Lower bounds from smaller clusters, for charges (+3, +2, −2, −2) of masses (1, 1, 1, 1)

Four point charges move in continuous three-dimensional space, with H = Σ pᵢ²/2mᵢ + Σᵢ<ⱼ qᵢqⱼ/rᵢⱼ and ħ = 1. Particles 1 to 4 have charges +3, +2, −2, −2 and masses 1, 1, 1, 1. E is the bottom of the spectrum, at zero total momentum, with identical particles symmetric in space. Labels such as 13 name groups of particles. Bound E by splitting H.

Bounds are rounded outwards (lower ones down, upper ones up). Gaps, and percentages of them, come from the printed numbers.

If H is split into pieces, E is at least the sum of their ground energies. An attraction −g/r with kinetic energy νk²/2, where the momentum k is conjugate to the separation, has the ground energy −g²/(2ν). An isolated pair has ν = 1/mᵢ + 1/mⱼ:
attracting pairs | g | ν | energy alone
13, 14 | 6 | 2 | −9
23, 24 | 4 | 2 | −4

Drop the repulsions (12, 34) and divide each particle's kinetic energy equally among its attractions. Rounded down, the pairs get ν₁₃ = ν₁₄ = ν₂₃ = ν₂₄ = 1, so E ≥ −½[2 × 36/1 + 2 × 16/1] = −52.000. Better, particle 1 gives 0.5 to 13 and 0.5 to 14; 2 gives 0.5 to 23 and 0.5 to 24; 3 gives 0.7 to 13 and 0.3 to 23; 4 gives 0.7 to 14 and 0.3 to 24. Then ν₁₃ = ν₁₄ = 1.2; ν₂₃ = ν₂₄ = 0.8, and E ≥ −½[2 × 36/1.2 + 2 × 16/0.8] = −50.000.

At zero total momentum p₁ can be eliminated, and any combination Σcₙpₙ with cⱼ − cᵢ = 1 (and c₁ = 0) is conjugate to the separation of i and j. A semidefinite program picks
k₁₃ = 0.534p₂ + p₃ + 0.345p₄, ν₁₃ = 1.628
k₁₄ = 0.534p₂ + 0.345p₃ + p₄, ν₁₄ = 1.628
k₂₃ = −0.652p₂ + 0.348p₃ − 0.141p₄, ν₂₃ = 1.257
k₂₄ = −0.652p₂ − 0.141p₃ + 0.348p₄, ν₂₄ = 1.257
To three decimals, Σνk² is 1.997p₂² + 1.999p₃² + 1.999p₄² + 1.999p₂·p₃ + 1.999p₂·p₄ + 2p₃·p₄, and twice the kinetic energy is 2p₂² + 2p₃² + 2p₄² + 2p₂·p₃ + 2p₂·p₄ + 2p₃·p₄. Unrounded, the latter minus the former is positive semidefinite. So E ≥ −½[2 × 36/1.628 + 2 × 16/1.257] ≥ −34.842.

A triple can also keep part of a repulsion. Each takes a positive part of the kinetic form, which fixes its three ν (rounded here, with their shares of the isolated values; the rest of each is spent in triples that lack that pair). Its energy is at least inf (hφ)/φ for its Hamiltonian h and any φ > 0 (Barta). Here log φ is a polynomial of 255 terms in compactified distances, and Bernstein expansions verify the infimum. With optimized shares:
134: potential −3.6/r₁₃ − 3.6/r₁₄ + 3.8/r₃₄, with ν₁₃ = 1.148 (57%), ν₁₄ = 1.148 (57%), ν₃₄ = 0.223 (11%). Its pair 13 alone would have −5.645, and the triple is above −6.0145.
234: potential −0.32/r₂₃ − 0.32/r₂₄ + 0.2/r₃₄, with ν₂₃ = 0.1860 (9.3%), ν₂₄ = 0.1860 (9.3%), ν₃₄ = 0.0141 (0.71%). Its pair 23 alone would have −0.2753, and the triple is above −0.4250.
123 (and likewise 124): potential −2.4/r₁₃ − 3.68/r₂₃ + 3/r₁₂, with ν₁₃ = 0.8262 (41%), ν₂₃ = 1.5745 (79%), ν₁₂ = 0.3214 (16%). Its pair 23 alone would have −4.301, and the triple is above −4.3258.
So E ≥ −6.0145 − 0.4250 − 2 × 4.3258 ≥ −15.092.

From above, 200 correlated Gaussians give E ≤ −13.766, in ball arithmetic. Relative to that energy:
pieces | E ≥ | gap | seconds
pairs, equal shares | −52.000 | 278% | –
pairs, tuned shares | −50.000 | 263% | –
pairs, mixed momenta | −34.842 | 153% | 0.02
triples | −15.092 | 9.6% | 52
Thus −15.092 ≤ E ≤ −13.766, from the row for triples. Triples close 94% of the gap that pairs leave.

The rest is uncertified. The triples' own trial energies add up to −15.001, so up to about 6.9% of their gap comes from bounding them, and the rest from the splitting. With the repulsions dropped, the best triples would give about −34.0. In the Gaussian state the repulsion is 6.24 (12) and 5.28 (34), or 55% of the pairs' gap of 21.076. Each triple's mean in that state exceeds its bound. The last column is the loss, relative to |E|, of the best splitting without that triple and its copies.
triple | mean | excess, over all copies | loss without it
134 | −5.5359 | 0.4786 | 37%
234 | −0.3291 | 0.0959 | under 0.5%
123 (×2) | −3.9508 | 0.7500 | 69%

The relaxations' optimal ⟨1/r⟩, beside the Gaussian state's:
pairs | coupling | pairs' optimum | triples' optimum | Gaussians
12 | +6 | dropped | 1.0 | 1.04
13, 14 | −6 | 3.69 | 2.3 | 2.30
23, 24 | −4 | 3.18 | 1.7 | 1.43
34 | +4 | dropped | 1.1 | 1.32